Free energy of a mixed-spin Heisenberg cluster of seven sites

Quantum spins a, b, c, e, f of size 1/2 and d, g of size 2 have H = ΣJ S·S′ = a·b + a·f + a·g + b·c + b·e + c·d + c·f + d·e + e·f. With ħ and Boltzmann's constant 1, bound F = −T ln Z at T = 2.

Bounds are rounded outwards (lower ones down, upper ones up), and the gaps between them come from the printed numbers.

There are 2⁵ × 5² = 800 states. With X = S(S + 1) = 3/4 and 6, the means mₙ of Hⁿ over them are m₁ = 0, m₂ = ΣJ²XX′/3 = (6×(3/4)² + 3×(3/4)×6)/3 = 45/8 and, with no triangles, m₃ = −ΣJ³XX′/6 = −(6×(3/4)² + 3×(3/4)×6)/6 = −45/16. Exact integer traces give the next ones as 2613/32, −7983/64, 218499/128, −1208613/256.

Adding angular momenta, a·(b + f + g) ≥ −2, c·(b + d + f) ≥ −2 and e·(b + d + f) ≥ −2, so H ≥ −6. Parallel spins give the ceiling 9/2.

Z/800 is the mean over the spectrum of φ(x) = exp(−(1/2)x), whose derivatives alternate in sign. A Gauss, Radau or Lobatto rule replaces the spectrum by a few weighted nodes with the same first K moments. It fixes none, one or both of those two ends as nodes, and the others are the roots of an orthogonal polynomial. By Hermite's remainder it overestimates Z if it has a node at −6, and otherwise underestimates it.
K = 2: Radau gives (5/37) φ(−6) + (32/37) φ(15/16) ≈ 2.714 + 0.541, so F ≥ −15.730.
   Radau gives (18/23) φ(−5/4) + (5/23) φ(9/2) ≈ 1.462 + 0.023, so F ≤ −14.160.
K = 3: Lobatto gives (225/3052) φ(−6) + 0.7822 φ(−5/19) + (365/2534) φ(9/2) ≈ 1.481 + 0.892 + 0.015, so F ≥ −15.111.
   Gauss, from the roots of 8x² + 4x − 45, gives 0.4476 φ((−1 − √91)/4) + 0.5524 φ((−1 + √91)/4) ≈ 1.671 + 0.190, so F ≤ −14.611.
K = 4: Radau, from the roots of 2190x² − 3053x − 8430, gives 0.04383 φ(−6) + 0.5750 φ(−1.385) + 0.3812 φ(2.779) ≈ 0.8803 + 1.1493 + 0.0950, so F ≥ −14.877.
   Radau, from the roots of 450x² + 1262x − 1235, gives 0.25917 φ(−3.5726) + 0.64521 φ(0.76819) + 0.095618 φ(9/2) ≈ 1.547 + 0.439 + 0.010, so F ≤ −14.751.
K = 5: Lobatto, from the roots of 44358x² + 32892x − 145819, gives 0.030869 φ(−6) + 0.39634 φ(−2.2214) + 0.50061 φ(1.4799) + 0.072179 φ(9/2) ≈ 0.620 + 1.203 + 0.239 + 0.008, so F ≥ −14.825.
   Gauss, from the roots of x³ + 1.4007x² − 13.816x − 5.0663, gives 0.1476 φ(−4.325) + 0.5933 φ(−0.3571) + 0.2591 φ(3.281) ≈ 1.283 + 0.709 + 0.050, so F ≤ −14.797.
K = 6: Radau, from the roots of x³ − 1.2845x² − 10.073x + 5.2699, gives 0.02426 φ(−6) + 0.2703 φ(−2.868) + 0.5256 φ(0.5035) + 0.1798 φ(3.649) ≈ 0.487 + 1.134 + 0.409 + 0.029, so F ≥ −14.814.
   Radau, from the roots of x³ + 4.180x² − 6.021x − 12.70, gives 0.088077 φ(−4.881) + 0.46708 φ(−1.300) + 0.38596 φ(2.001) + 0.058881 φ(9/2) ≈ 1.011 + 0.895 + 0.142 + 0.006, so F ≤ −14.808.

Twenty traces took 0.2 s. Gaps are relative to −T ln 800 − F, which is 1.44 at the last row's midpoint.
K | F ≥ | F ≤ | gap
6 | −14.8138 | −14.8087 | 0.35%
7 | −14.81190 | −14.81108 | 0.057%
8 | −14.81154 | −14.81141 | 0.0090%
9 | −14.811473 | −14.811457 | 0.0011%
10 | −14.8114667 | −14.8114648 | 0.00013%
11 | −14.81146589 | −14.81146569 | 1.4×10⁻⁵%
For the lower bound at K = 6, the bond-by-bond floor −9 gives −14.8224, and the floor −5.95 from a certified diagonalization gives −14.8136.

The susceptibility has χT = tr M²e^(−H/T)/Z, with M = ΣSᶻ. The same rules bound that trace, on the spectrum weighted by M², and it is divided by the opposite bound on Z. The mean of M² over all states is ΣX/3 = 21/4, that of M²H is (2/9)ΣJXX′ = 15/4, and higher powers of H give 1015/32, 2601/64, 58931/128, 108239/256. With K = 12:
T | F ≥ | F ≤ | χT ≥ | χT ≤
8 | −53.835 | −53.834 | 4.800 | 4.801
4 | −27.462 | −27.461 | 4.400 | 4.401
2 | −14.812 | −14.811 | 3.794 | 3.795
1 | −9.337 | −9.336 | 3.377 | 3.378
1/2 | −7.316 | −7.312 | 3.76 | 3.82